Forces and potentials from energy bounds for ¹Σ⁺ and ³Σ⁺ in BLiH⁷⁺ (line, R = 1.5 bohr)

Two electrons move in the continuum around fixed nuclei: Li, B and H lie on a line in that order, with spacing R, where R = 1.5. In atomic units Ĥ = h₁ + h₂ + 1/r₁₂, with h = −∇²/2 − 3/r_Li − 5/r_B − 1/r_H. Energies omit the nuclear repulsion, 5/1.5 + 15/1.5 + 3/3 ≈ 14.333. The point group is C∞v, of whose rotations about the z axis only multiples of 45° are used to sort the states. In each of the sectors ¹Σ⁺ (totally symmetric) and ³Σ⁺, the levels are E₀ ≤ E₁ ≤ …, with each multiplet counted once. What does an enclosure of E₀ prove about the exact state?

Bounds are rounded outwards (lower ones and ρ down, upper ones up), and the factor 2λ + 2c − s is rounded up. Relative widths come from the printed numbers.

Certified lower bounds on the levels of h include −15.184 (1σ), −8.316 (2σ), −5.619 (3σ) and −5.393 (4σ). Their sums bound the levels of Ĥ, as the repulsion is positive. Bazley's projection, 1/r₁₂ ≥ (Q r₁₂ Q)⁻¹ with Q spanned by the pairs of 39 orbitals, restores part of it:

sector | some low configurations without repulsion | Bazley's E₀ ≥ | Bazley's E₁ ≥
¹Σ⁺ | (1σ)² −30.368, 1σ 2σ −23.500, 1σ 3σ −20.803 | −27.687 | −22.751
³Σ⁺ | 1σ 2σ −23.500, 1σ 3σ −20.803, 1σ 4σ −20.577 | −22.771 | −19.738

A normalized ψ of K correlated Gaussians has λ = ⟨Ĥ⟩ and r = (Ĥ − λ)ψ. Even with half its kinetic energy, h is certified to stay above −32. So with T the electrons' kinetic energy and any s > 0, Ĥ + c ≥ (T + s)/2 for c = 64 + s/2. Given ρ ≤ E₁ and μ ≥ ⟨r|(Ĥ + c)⁻¹|r⟩, the weighted Temple inequality bounds λ − E₀ by ε = μ(ρ + c)/(ρ − λ). Where Bazley's bound on E₀ is closer, ε is the distance to that. The part χ of ψ orthogonal to the exact state lies above ρ and has ⟨χ|Ĥ − E₀|χ⟩ ≤ ε, so ‖χ‖² ≤ b = ε/(ρ − λ) and ⟨χ|T|χ⟩ ≤ τ = 2ε + (2λ + 2c − s)b. By hydrogen's inequality ⟨χ|1/r|χ⟩ ≤ ‖χ‖‖∇χ‖, its 1/r₁₂ is at most √(bτ), and its Σ1/r over both electrons twice that. For an operator A ≥ 0, √⟨A⟩ obeys the triangle inequality, so the exact mean lies between the two values (√⟨ψ|A|ψ⟩ ± √⟨χ|A|χ⟩)², once the larger is divided by 1 − b. Each step is rounded outwards, with μ covering the rounding of λ, and each ± has one more unit in its last digit for the rounding of the root before it.

¹Σ⁺ has ρ = −22.751, s = 20 and c = 74. Some smaller bases give:

K | λ | μ | ε | b | τ | √(T in ψ) ± √τ | exact T
16 | −27.3736 | 0.00682 | 0.0757 | 0.0164 | 1.36 | 4.69 ± 1.18 | [12, 36]
32 | −27.37618 | 0.000701 | 0.00777 | 0.00168 | 0.139 | 4.688 ± 0.374 | [18.6, 25.7]
64 | −27.376454 | 5.71×10⁻⁵ | 0.000633 | 0.000137 | 0.0114 | 4.688 ± 0.108 | [20.9, 23.1]

At K = 128 (16 s), λ = −27.3764739 and μ = 4.48×10⁻⁶. Rounding up, ε = 0.0000497, b = 0.0000497/4.6254739 = 1.08×10⁻⁵, τ = 2·0.0000497 + 73.25·1.08×10⁻⁵ = 0.000891 and √(bτ) = 9.81×10⁻⁵.

A | mean in ψ | its root ± √(bound in χ) | exact mean | relative width
T | 21.98092 | 4.6884 ± 0.0300 | [21.70, 22.27] | 2.6%
1/r₁₂ | 2.808283 | 1.67579 ± 0.00992 | [2.775, 2.842] | 2.4%
Σ1/r_Li | 1.34528 | 1.1599 ± 0.0142 | [1.312, 1.379] | 5.0%
Σ1/r_B | 9.36078 | 3.0595 ± 0.0142 | [9.27, 9.45] | 1.9%
Σ1/r_H | 1.32591 | 1.1515 ± 0.0142 | [1.293, 1.359] | 5.0%

³Σ⁺ has ρ = −19.738, s = 20 and c = 74. Some smaller bases give:

K | λ | μ | ε | b | τ | √(T in ψ) ± √τ | exact T
32 | −22.7409 | 0.00249 | 0.0301 | 0.0101 | 0.894 | 4.127 ± 0.947 | [10, 27]
64 | −22.74205 | 0.000236 | 0.00427 | 0.00143 | 0.127 | 4.127 ± 0.358 | [14.2, 20.2]
128 | −22.742147 | 2.02×10⁻⁵ | 0.000365 | 0.000122 | 0.0108 | 4.127 ± 0.105 | [16.1, 18.0]

At K = 256 (50 s), λ = −22.7421543 and μ = 3.08×10⁻⁶. Rounding up, ε = 0.0000557, b = 0.0000557/3.0041543 = 1.86×10⁻⁵, τ = 2·0.0000557 + 82.52·1.86×10⁻⁵ = 0.00165 and √(bτ) = 0.000176.

A | mean in ψ | its root ± √(bound in χ) | exact mean | relative width
T | 17.03036 | 4.1268 ± 0.0408 | [16.69, 17.37] | 4.0%
1/r₁₂ | 0.71864 | 0.8477 ± 0.0134 | [0.696, 0.742] | 6.4%
Σ1/r_Li | 3.59705 | 1.8966 ± 0.0189 | [3.52, 3.67] | 4.2%
Σ1/r_B | 5.73733 | 2.3953 ± 0.0189 | [5.64, 5.83] | 3.3%
Σ1/r_H | 1.01340 | 1.0067 ± 0.0189 | [0.975, 1.052] | 7.6%

The total energy E is E₀ ∈ [λ − ε, λ] plus the centres' own [14.3333, 14.3334]. The virial theorem gives the force on a uniform stretch, −R dE/dR = E + ⟨T⟩:

state | E | E + ⟨T⟩ | dE/dR | the frame tends to
¹Σ⁺ | [−13.0433, −13.0430] | [8.6567, 9.2270] | [−6.16, −5.77] | expand
³Σ⁺ | [−8.4090, −8.4087] | [8.2810, 8.9613] | [−5.98, −5.52] | expand

The exact means are ordered as follows.
T: ³Σ⁺ < ¹Σ⁺
1/r₁₂: ³Σ⁺ < ¹Σ⁺
Σ1/r_Li: ¹Σ⁺ < ³Σ⁺
Σ1/r_B: ³Σ⁺ < ¹Σ⁺
Σ1/r_H: ³Σ⁺ < ¹Σ⁺